He⁺ in a spherical cavity with a harmonic potential: local-energy bounds

In atomic units, H = −½∇² − 2/r + 8r² acts in the 3D continuum region r < 1, with ψ = 0 at r = 1. Bound E, the lowest level with ℓ = 1, from both sides. Levels are counted within that sector.

Bounds, including intermediate ones, are rounded outwards (lower ones down, upper ones up). Gaps and shortfalls come from the printed numbers.

The term 8r² is at least 0. Removing the wall at r = 1 lowers every level, to the Coulomb level n = 1 + 1 = 2, so E ≥ −2²/(2·2²) = −0.5000. A share 0.22 of the kinetic energy holds −2/r above its level n = 2, −0.5/0.22. The other 0.78 sees the empty cavity, whose lowest level exceeds 10.09, so E ≥ 0.78·10.09 − 0.5/0.22 ≥ 5.597. The tangent 2/r ≤ (11/32)/r² + 32/11 turns the empty cavity's Bessel order 3/2 into 5/4. That function's first positive zero exceeds 4.165, so E ≥ 4.165²/2 − 32/11 ≥ 5.764.

Put r = x and write the radial function as r f(x). On 0 < x < 1,
  Hf = [−x f″ − 4f′ − (4 − 16x³)f]/(2x).
The boundary condition is f(1) = 0. If f > 0 inside, E lies between the extremes of the local energy e = Hf/f (Barta). For e to stay finite, f needs f′(0) = −f(0) (the cusp) and f″(1) = −4f′(1).

Degree 3 allows:
  f = (1 − x)(2 − x²) = 2 − 2x − x² + x³,
  f′ = −2 − 2x + 3x²,
  f″ = −2 + 6x,
  2x·Hf = 18x − 14x² + 28x³ − 32x⁴ − 16x⁵ + 16x⁶,
  e = (9 + 2x + 16x² − 8x⁴)/(2 − x²).
Expand both polynomials in x^j(1 − x)^(4 − j):
j | numerator | denominator | ratio
0 | 9 | 2 | 4.5
1 | 38 | 8 | 4.8
2 | 76 | 11 | 6.9
3 | 74 | 6 | 12.3
4 | 19 | 1 | 19.0
The denominators are positive, so f has no other zero and e is a weighted mean of the ratios. Rows 0 and 4 prove 4.5 ≤ E ≤ 19.0.

Degree 7 does better:
  f = (1 − x)(21 − 29x² − 7x³ + 44x⁴ − 29x⁵ + 6x⁶) = 21 − 21x − 29x² + 22x³ + 51x⁴ − 73x⁵ + 35x⁶ − 6x⁷,
  f′ = −21 − 58x + 66x² + 204x³ − 365x⁴ + 210x⁵ − 42x⁶,
  f″ = −58 + 132x + 612x² − 1460x³ + 1050x⁴ − 252x⁵,
  2x·Hf = 374x − 280x² − 1180x³ + 2380x⁴ − 2062x⁵ + 632x⁶ + 840x⁷ − 1168x⁸ + 560x⁹ − 96x¹⁰,
  e = (187 + 47x − 543x² + 647x³ − 384x⁴ − 68x⁵ + 352x⁶ − 232x⁷ + 48x⁸)/(21 − 29x² − 7x³ + 44x⁴ − 29x⁵ + 6x⁶).
Expand both polynomials in x^j(1 − x)^(8 − j):
j | numerator | denominator | ratio
0 | 187 | 21 | 8.905
1 | 1543 | 168 | 9.185
2 | 5022 | 559 | 8.984
3 | 8848 | 995 | 8.892
4 | 9441 | 1044 | 9.043
5 | 6123 | 673 | 9.098
6 | 2392 | 266 | 8.992
7 | 534 | 60 | 8.900
8 | 54 | 6 | 9.000
Rows 3 and 1 prove 8.892 ≤ E ≤ 9.185. Subdivision sharpens that to 8.904 ≤ E ≤ 9.036, with e least at x = 0.

The next level in the sector is Δ ≈ 18.9 higher. Polynomials fitted to flatten e about a numerical solution's energy, checked exactly, give:
degree | lower | upper | gap/Δ | seconds
5 | 8.4 | 9.7 | 0.069 | 0.008
7 | 8.976 | 9.036 | 0.0032 | 0.009
9 | 9.0054 | 9.0070 | 8.5e-5 | 0.01
11 | 9.006186 | 9.006205 | 1.0e-6 | 0.02

At E ≈ 9.006 the eigenfunction's series begins 1 − x − 1.40x² + 1.31x³ + 1.29x⁴ − 1.12x⁵, and f/21 begins 1 − x − 1.38x² + 1.05x³ + 2.43x⁴ − 3.48x⁵. The printed f of degree 7 has ⟨r⟩ ≈ 0.5462, against 0.5463 for the eigenfunction (both uncertified). Its bounds are 0.0070 Δ apart, while its mean energy is only 9.0e-8 Δ above E (from unrounded values). The comparison bounds fall short of the best upper bound by 0.50 Δ (free atom), 0.18 Δ (shared kinetic energy) and 0.17 Δ (inverse-square tangent).

The sector's lowest level of H + g/r is concave in g, with slope ⟨1/r⟩. Local-energy bounds put it above 9.21058 at g = 0.1, above 8.80119 at g = −0.1 and below 9.00620 at g = 0. The two chords give 2.0438 ≤ ⟨1/r⟩ ≤ 2.0501.